Barta's bound for the XXZ model on a 9-site fragment of the square lattice

For 9 spins 1/2, H = Σ (SᵢˣSⱼˣ + SᵢʸSⱼʸ + 2 SᵢᶻSⱼᶻ) over 10 bonds: 1–3, 2–3, 3–4, 3–5, 4–6, 5–6, 6–7, 6–8, 7–9, 8–9. Bound the lowest energy E with total Sᶻ = 3/2, and the step from E to the lowest energy with Sᶻ = 5/2.

Bounds are rounded outwards (lower ones down, upper ones up) unless marked “about”, and the stars' minima are rounded down. Errors and the step's range come from the printed bounds.

Rotating the sublattice {3,6,9} by π about z (Marshall) makes every exchange element −1/2, so E ≥ min Hψ/ψ for any ψ > 0 on the 84 configurations with 3 spins down. If a counts antiparallel bonds, ψ = 1 has Hψ/ψ = 5 − 1.5a. As a is at most 10 and averages 10×2×3×6/(9×8) = 5, −10 ≤ E ≤ −2.500.

Take ψ = tᵃ with t = 1.57. Exchanging an antiparallel bond's spins adds −½t^(the change in a) to the diagonal energy. The worst configuration at each a:
a | configurations | down spins of the worst | Hψ/ψ
10 | 1 | {3,6,9} | −5 − ½(2t⁻² + 2t⁻³ + 6t⁻⁴) ≥ −6.158
8 | 3 | {3,6,7} | −3 − ½(t² + 1 + 2t⁻² + 2t⁻³ + 2t⁻⁴) ≥ −5.562
7 | 4 | {1,6,9} | −2 − ½(t³ + 4t⁻² + 2t⁻⁴) ≥ −4.911
6 | 18 | {3,4,9} | −1 − ½(t⁴ + 3 + 2t⁻¹) ≥ −6.175
5 | 30 | {1,6,7} | −½(t³ + t² + 3) ≥ −4.668
4 | 18 | {4,6,7} | 1 − ½(t⁴ + 3t²) ≥ −5.736
3 | 8 | {1,7,9} | 2 − ½(t⁴ + t³ + t²) ≥ −4.206
2 | 2 | {1,2,3} | 3 − ½(2t²) ≥ 0.535
So E ≥ −6.175. Raising t worsens the row a = 6, and lowering it a = 10. Numerically, those values of a hold 8.2% and 76% of the true state's weight.

For comparison, a star of d bonds with Sᶻ = m has its lowest level at −Δ/4 − ½√((d+1)²/4 + (Δ² − 1)m²) if |m| ≤ (d − 1)/2, where Δ = 2 is the zz coupling. Its polarized states, at Δd/4, lie higher. H is the sum of the stars of 2 and 4 bonds around {3,6,9}, with the minima −0.5 − ½√(1.5² + 3×0.5²) and −0.5 − ½√(2.5² + 3×1.5²), so E ≥ −1.367 − 2×2.303 = −5.973.

The eigenvector certifies −5.77942 ≤ E ≤ −5.77941. Barta's and Rayleigh's bounds, each optimized, with parameters counted after symmetry and errors relative to that upper end:
  tᵃ (1 parameter): −6.162 (6.6%) and −5.517 (4.5%)
  a factor per bond and site (10 parameters): −5.808 (0.49%) and −5.723 (0.98%)
  + pairs at distance 2 (16 parameters): −5.7890 (0.17%) and −5.77934 (0.0012%)
  + all pairs (17 parameters): −5.7880 (0.15%) and −5.77934 (0.0012%)
Rayleigh's best t is about 2.055, and at its unrounded value Barta's bound is about −14.2.

With 2 spins down, such functions give [−3.63545, −3.63543]. So by them alone the step lies between −3.63545 + 5.77934 = 2.14389 and −3.63543 + 5.788 = 2.15257. That sector's eigenvector certifies [−3.63544, −3.63543], and the two eigenvectors narrow the difference to [2.14397, 2.14399].